Two strictly correlated electrons in a nanocrystal of 9 cubes

In continuous space, the density ρ is constant on unit cubes, listed with their lowest corners: A (1,1,0) 0.1, B (1,0,1) 0.5, C (2,0,1) 0.2, D (0,1,1) 0.1, E (1,1,1) 0.2, F (1,0,2) 0.5, G (1,1,2) 0.2, H (1,2,2) 0.1, J (2,2,2) 0.1. Pairs at distance d repel with w = 1/d. V is the least mean repulsion of any plan, a joint distribution of the 2 positions with density ρ.

Bounds on V are rounded outwards (lower ones down, upper ones up). Gaps come from the printed numbers.

With ∫rρ = (3.2, 2, 3.8) and ∫r²ρ = 16.80, the mean d² of a pair is at most 2(16.80 − 28.68/2) = 4.92, which would need a fixed centre of mass. As w is falling and convex in d², V ≥ 0.450.

A plan on cell centres becomes a continuous one, with the same distances, when all particles slide together across their cells. This one gives V ≤ 0.626:
probability | cells | d² | repulsion, rounded
0.1 | AF | 5 | 0.447
0.1 | BD | 2 | 0.707
0.2 | BG | 2 | 0.707
0.1 | BH | 5 | 0.447
0.1 | BJ | 6 | 0.408
0.2 | CF | 2 | 0.707
0.2 | EF | 2 | 0.707

For a lower bound, take any plan and round each coordinate up or down at random, independently and without bias, to a mesh of spacing h. That adds a variance of h²/6 on average, so if w″ ≤ κ the repulsion rises by at most κh²/6 for each pair and axis, or κh²/2 in all. Lowering 1/d to (3c² − d²)/(2c³) for d < c makes κ = 2/c³. Whatever the plan, each cell's weight goes equally to its corners, giving node occupations m. So for any potential u on the nodes, the rounded plan costs at least the mesh bound, Σmu + min(repulsion − Σu), minimized over all their configurations. For h = 1 and c = 2.2, with an optimal u rounded:
y = 1, z = 0, x = 1, 2: m = 0.0125, 0.0125; u = 0.066, 0.083
y = 2, z = 0, x = 1, 2: m = 0.0125, 0.0125; u = 0.029, 0.066
y = 0, z = 1, x = 1, 2, 3: m = 0.0625, 0.0875, 0.025; u = 0.152, 0.171, 0.076
y = 1, z = 1, x = 0, 1, 2, 3: m = 0.0125, 0.1125, 0.125, 0.025; u = 0.068, 0.197, 0.216, 0.115
y = 2, z = 1, x = 0, 1, 2: m = 0.0125, 0.05, 0.0375; u = 0.029, 0.122, 0.141
y = 0, z = 2, x = 1, 2, 3: m = 0.125, 0.15, 0.025; u = 0.191, 0.21, 0.115
y = 1, z = 2, x = 0, 1, 2, 3: m = 0.0125, 0.1875, 0.2, 0.025; u = 0.095, 0.256, 0.303, 0.162
y = 2, z = 2, x = 0, 1, 2, 3: m = 0.0125, 0.075, 0.075, 0.0125; u = 0.067, 0.161, 0.18, 0.086
y = 3, z = 2, x = 1, 2, 3: m = 0.0125, 0.025, 0.0125; u = 0.03, 0.047, 0.01
y = 0, z = 3, x = 1, 2: m = 0.0625, 0.0625; u = 0.116, 0.135
y = 1, z = 3, x = 1, 2: m = 0.0875, 0.0875; u = 0.155, 0.174
y = 2, z = 3, x = 1, 2, 3: m = 0.0375, 0.05, 0.0125; u = 0.086, 0.105, 0.06
y = 3, z = 3, x = 1, 2, 3: m = 0.0125, 0.025, 0.0125; u = 0.015, 0.03, 0
Rounded down, Σmu is 0.3499 and the minimum is 0.0758, with particles at (2, 1, 2) and (2, 1, 2).

Finer meshes, with upper bounds from sliding plans across cells of side h (the best of which stands for V in gap/V), give
h | nodes | c | mesh bound | κh²/2, rounded up | V ≥ | V ≤ | gap/V | time
1 | 38 | 2.2 | 0.425 | 0.094 | 0.331 | 0.626 | 58% | 0.01 s
1/2 | 165 | 2 | 0.474 | 0.032 | 0.442 | 0.526 | 17% | 0.05 s
1/3 | 436 | 1.9 | 0.487 | 0.017 | 0.470 | 0.514 | 8.7% | 0.2 s
1/4 | 905 | 1.9 | 0.4913 | 0.0092 | 0.4821 | 0.5086 | 5.2% | 0.9 s

Averages over the finest plan (uncertified):
one electron in | its partner's position | distance
A, around (1.5, 1.5, 0.5) | (1.6, 0.6, 2.4) | 2.2
B, around (1.5, 0.5, 1.5) | (1.7, 1.7, 2.5) | 2.0
C, around (2.5, 0.5, 1.5) | (1.0, 1.1, 2.1) | 1.9
D, around (0.5, 1.5, 1.5) | (2.1, 0.6, 2.0) | 2.0
E, around (1.5, 1.5, 1.5) | (1.6, 0.2, 2.4) | 1.8
F, around (1.5, 0.5, 2.5) | (1.6, 1.3, 1.2) | 1.9
G, around (1.5, 1.5, 2.5) | (1.7, 0.3, 1.3) | 1.9
H, around (1.5, 2.5, 2.5) | (1.7, 0.4, 1.7) | 2.3
J, around (2.5, 2.5, 2.5) | (1.3, 0.6, 1.8) | 2.4